A two-dimensional acceptor with heavy–light hole mixing

In effective atomic units H = ½p² + 0.2[(p_x² − p_y²)σ_x + 2p_xp_yσ_y] − ½σ_z − 1/r, with Pauli matrices σ for the two hole subbands. Enclose E, the lowest level with F_z = L_z + σ_z = 3, in the 2D continuum.

Bounds are rounded outwards (lower ones down, upper ones up), and each ε up to which W ≥ 0 is proved is rounded down. Gaps and percentages come from the printed numbers.

The bands' inverse masses are 0.6 and 1.4. At p = 0 the states σ_z = 1, −1 have energies −0.5 and 0.5, so the lowest edge is E₀ = −0.5. The kinetic energy is ½p·Gp for a 4×4 matrix G, whose symmetric choice has eigenvalues 0.2, 1 (×2) and 1.8. The momenta commute, so 0.4iε_abσ_z can be added to G_ab for free, which makes them 0.6 (×3) and 2.2.

The kinetic energy is at least 0.3p², and the sector's lowest Coulomb level has n = 5/2, so E ≥ −1/(2·0.6·2.5²) − 0.5 ≥ −0.63334. From above, the trial function r² e^(−λr) with n, m, spin = 5/2, 2, ↑ has ⟨H⟩ = 0.5λ² − 0.4λ − 0.5, and λ = 0.4 gives E ≤ −0.58.

To prove E ≥ ε, show that H − ε has no negative eigenvalue. For a share t of the kinetic energy, write H − ε = [t(p² + λ²)/2 − 1/r] + W. The bracket is diagonal in the Sturmians, which are Coulomb functions with the common exponent λ and ⟨1/r⟩ = 1. Its entries are tλn − 1, with n = radial nodes + |m| + ½, so only the first few are negative. W is a sum of squares ‖Xψ‖². Projecting each Xψ on a few Sturmians can only lower it, and leaves a finite matrix (Bazley–Fox).

Take t = 0.59, λ = 0.59 and ε = −0.60269, so that W = ½p·(G − 0.59)p + diag(0.0000005, 1.0000005). Drop the last term, which is positive. Let c₁ to c₈ be ψ's coefficients on (n, m, spin) = (5/2, 2, ↑), (7/2, 2, ↑), (9/2, 2, ↑), (9/2, 4, ↓), (11/2, 2, ↑), (11/2, 4, ↓), (13/2, 2, ↑), (13/2, 4, ↓). The bracket is nonnegative on all others, and on these it gives
  −0.12975c₁² + 0.21835c₂² + 0.56645c₃² + 0.56645c₄² + 0.91455c₅² + 0.91455c₆² + 1.26265c₇² + 1.26265c₈².
Projected on n ≤ 11/2, the term in p·(G − t)p adds
  0.2988(c₁ + 0.4153c₂ − 0.08296c₃ − 1.301c₄ − 0.1549c₅ − 0.5299c₆ − 0.07965c₇ − 0.2154c₈)²
  + 0.3369(c₂ + 0.4220c₃ + 0.07780c₄ − 0.3729c₅ − 1.276c₆ − 0.1918c₇ − 0.5188c₈)²
  + 0.3094(c₃ + (20√7/287)c₄ + 0.01190c₅ + 0.003352c₆ − 0.4545c₇ − (16√35/77)c₈)²
  + 0.02562(c₄ + 0.2548c₆ − 0.03511c₈)²
  + 0.008796(c₅ + (20√3/123)c₆ + (√2/2)c₇ + 0.6298c₈)²
  + 0.02228(c₆ + (√5/5)c₈)²
  + 0.002950(c₇)²
  + 0.01741(c₈)².
The sum has the diagonal 0.169, 0.607, 0.938, 1.11, 0.977, 1.57, 1.35, 1.86. Eliminating c₈ down to c₁ gives the pivots 1.86, 1.32, 1.53, 0.954, 1.09, 0.802, 0.425, 0.021. With no negative pivots, E ≥ −0.60269.

Now every square is projected on n ≤ N + 1. The upper bound is Rayleigh–Ritz's on n ≤ N, with its own λ, and both are checked in interval arithmetic.
N | functions | λ | t | lower | upper | gap/binding | seconds, given λ
5/2 | 1 | 0.6 | 0.55 | −0.602 | −0.5800 | 0.27 | 0.05
7/2 | 2 | 0.6 | 0.46 | −0.5842 | −0.5800 | 0.051 | 0.04
9/2 | 4 | 0.65 | 0.38 | −0.58239 | −0.58148 | 0.011 | 0.06
13/2 | 8 | 0.65 | 0.38 | −0.581893 | −0.581818 | 9.2e-4 | 0.06
17/2 | 12 | 0.8 | 0.25 | −0.5818551 | −0.5818457 | 1.1e-4 | 0.05
23/2 | 18 | 0.8 | 0.25 | −0.58185087 | −0.58184995 | 1.1e-5 | 0.05
31/2 | 26 | 1 | 0.16 | −0.581850230 | −0.581850155 | 9.2e-7 | 0.05
The binding energy obeys 0.081850155 ≤ E₀ − E ≤ 0.081850230, and relative gaps use its lower end. The earlier lower bounds fall short of the best upper one by 63% (heaviest mass) and 25% (the worked projection).

At N = 23/2 and λ = 0.8, a small t leaves more Sturmians with tλn < 1, and a large t makes W ≥ 0 fail sooner:
t | 1/(tλ) | W ≥ 0 is proved up to ε = | lower
0.03 | 41.7 | −0.50960 | none found
0.06 | 20.8 | −0.51920 | none found
0.1 | 12.5 | −0.53200 | −0.5818514
0.25 | 5.00 | −0.58000 | −0.58185087
0.42 | 2.98 | −0.63440 | −0.6345

The best Ritz function's moments (uncertified), with the first trial's in brackets, are ⟨1/r⟩ ≈ 0.167 (0.160), ⟨r⟩ ≈ 7.23 (7.50), ⟨p²⟩ ≈ 0.175 (0.160) and ⟨σ_z⟩ ≈ 0.997 (1.00). The weights of abs(m) = 2 and 4 are 0.9983 and 0.0017.

Other levels, bounded the same way:
sector | level | lower | upper | level − E ≥ | ≤
F_z = 1 | 1 | −2.76633 | −2.76605 | −2.18448 | −2.18419
F_z = 0 | 1 | −0.743156 | −0.743148 | −0.161306 | −0.161297
F_z = 2 | 1 | −0.735798 | −0.735796 | −0.153948 | −0.153945

Varying the coefficient of −σ_z:
coefficient of −σ_z | E₀ | binding at least | at most
0 | 0 | 0.098813 | 0.098815
0.25 | −0.25 | 0.083402 | 0.083404
0.5 | −0.5 | 0.081850 | 0.081851
1 | −1 | 0.080968 | 0.080970
2 | −2 | 0.080496 | 0.080498